Coupled CH₃ tops in methyl lactate

In methyl lactate (SMILES COC(=O)C(C)O), with the dihedrals O(terminal)–C–C–O near 0°, C(also bonded to O and O)–C–O–H near 5° and O–C–O–C near 0°, top 1 is a CH₃ on C and top 2 a CH₃ on O. Let φᵢ be top i's angle from the potential's minimum, right-handed about the bond that points out to it. With pᵢ = −i∂/∂φᵢ, yᵢ = 1 − cos 3φᵢ and sᵢ = sin 3φᵢ, the model on the torus is, in cm⁻¹,

H = 5.29p₁² + 5.34p₂² − 0.09p₁p₂ + 639y₁ + 206y₂ − y₁y₂ − s₁s₂.

The potential was fitted to MP2/def2-TZVP energies of relaxed structures (rms error 10 cm⁻¹), and the kinetic terms come from the moments of inertia; the rounded numbers define H. Each pᵢ is conserved modulo 3. Let E(σ₁,σ₂) be the lowest level with pᵢ ≡ σᵢ, and bound E(0,0), E(1,0), E(0,1), E(1,1) and E(1,−1) well enough to order them. All claims are about this model, not about experiment.

Bounds, including derived ones and the separated tops' levels, are rounded outwards (lower ones down, upper ones up), unless marked ≈. The percentage comes from the printed numbers.

First separate the tops, using −0.09p₁p₂ ≥ −0.045(p₁² + p₂²), −y₁y₂ ≥ −0.5(y₁² + y₂²) and −s₁s₂ ≥ −0.5(s₁² + s₂²), with y² = 2y − s². Then H ≥ h₁ + h₂, with h₁ = 5.245p₁² + 638y₁ and h₂ = 5.295p₂² + 205y₂. Plane waves with a bounded tail give their two lowest levels from below: h₁ has 119.685 and 352.654 for σ = 0, and 119.685 and 352.654 for σ = ±1; h₂ has 66.758 and 193.473 for σ = 0, and 66.767 and 193.167 for σ = ±1. The sum of the two tops' lowest levels bounds a sector's lowest level. The smaller sum with one top excited, β, bounds its next level.

sector | separable bound | β
(0,0) | 186.443 | 313.158
(1,0) | 186.443 | 313.158
(0,1) | 186.452 | 312.852
(1,1) | 186.452 | 312.852
(1,−1) | 186.452 | 312.852

Against the upper bound E(0,0) ≤ 187.463049 found below, this is 1.02 too low (0.54% of E(0,0), in 400 ms), whereas the product state closest to the last Ritz vector below gives E(0,0) ≤ 187.46382, 0.00077 higher. Switching on one coupling at a time (uncertified), −0.09p₁p₂ moves the level by −0.0015 and leaves a slack of 0.77; −y₁y₂ moves the level by −0.017 and leaves a slack of 0.039; −s₁s₂ moves the level by −0.00012 and leaves a slack of 0.22.

In waves with pᵢ = σᵢ + 3kᵢ, the diagonal is the kinetic energy plus 844, and the elements for a step in (p₁, p₂) are −319 for ±(3, 0), −102.5 for ±(0, 3) and −0.5 for ±(3, −3). Keep |kᵢ| ≤ M. The Ritz vector's mean and variance, evaluated exactly, go into Temple's inequality with β. In the table it first beats the separable bound at M = 4, where it is 187.5395 − 120.34/(313.158 − 187.5395) ≈ 186.582 for E(0,0). Differences between sectors are taken before the levels' bounds are rounded.

M | E(0,0) | E(1,0) − E(0,0) | E(0,1) − E(0,0) | E(1,1) − E(1,−1) | time
1 | [−2279, 293] | [−3261, 2576] | [−3045, 2574] | [−4053, 4078] | –
2 | [101, 203] | [−108, 104] | [−103, 102] | [−112, 112] | 20 ms
3 | [176, 189] | [−16, 14] | [−14, 13] | [−16, 16] | 30 ms
4 | [186.58, 187.54] | [−1.4, 1.1] | [−1.0, 1.0] | [−1.5, 1.5] | 60 ms
5 | [187.428, 187.466] | [−0.07, 0.04] | [−0.029, 0.046] | [−0.07, 0.07] | 80 ms
6 | [187.46228, 187.46309] | [−0.0016, 0.0009] | [0.0079, 0.0096] | [−0.0017, 0.0017] | 100 ms
7 | [187.463038, 187.463050] | [−2.2×10⁻⁵, 1.4×10⁻⁵] | [0.008711, 0.008733] | [−2.5×10⁻⁵, 2.5×10⁻⁵] | 200 ms
8 | [187.463048, 187.463049] | [2.34×10⁻⁶, 2.67×10⁻⁶] | [0.0087222, 0.0087225] | [−2.4×10⁻⁷, 2.4×10⁻⁷] | 200 ms
9 | [187.463048, 187.463049] | [2.5732×10⁻⁶, 2.5752×10⁻⁶] | [0.0087223, 0.0087224] | [−1.5×10⁻⁹, 1.4×10⁻⁹] | 400 ms
10 | [187.463048, 187.463049] | [2.5746×10⁻⁶, 2.5747×10⁻⁶] | [0.0087223, 0.0087224] | [−5.9×10⁻¹¹, −4.7×10⁻¹¹] | 400 ms
11 | [187.463048, 187.463049] | [2.5746×10⁻⁶, 2.5747×10⁻⁶] | [0.0087223, 0.0087224] | [−5.2909×10⁻¹¹, −5.2873×10⁻¹¹] | 400 ms
12 | [187.463048, 187.463049] | [2.5746×10⁻⁶, 2.5747×10⁻⁶] | [0.0087223, 0.0087224] | [−5.2891×10⁻¹¹, −5.2890×10⁻¹¹] | 700 ms

The sign of E(1,0) − E(0,0) is fixed at M = 8, the sign of E(0,1) − E(0,0) is fixed at M = 6 and the sign of E(1,1) − E(1,−1) is fixed at M = 10. The last row's bounds also put E(0,1) − E(1,0) in [0.0087197, 0.0087198] and E(1,1) − E(0,1) in [2.5746×10⁻⁶, 2.5747×10⁻⁶], so the order in methyl lactate is E(0,0) < E(1,0) < E(0,1) < E(1,1) < E(1,−1). The splitting E(1,0) − E(0,0) is 77.184 to 77.188 kHz. For independent tops the splittings would add; here the mean of E(1,±1) departs from that by an amount in [−1.13×10⁻¹¹, −1.12×10⁻¹¹]. Alone, and uncertified, −0.09p₁p₂ would make E(1,1) − E(1,−1) equal to −5.2×10⁻¹¹, and −s₁s₂ to 9.5×10⁻¹⁸.

Gaps and ratios use the printed bounds unless stated. Intermediate decimals and uncertified values are each rounded from full precision. The conclusions use the row M = 12.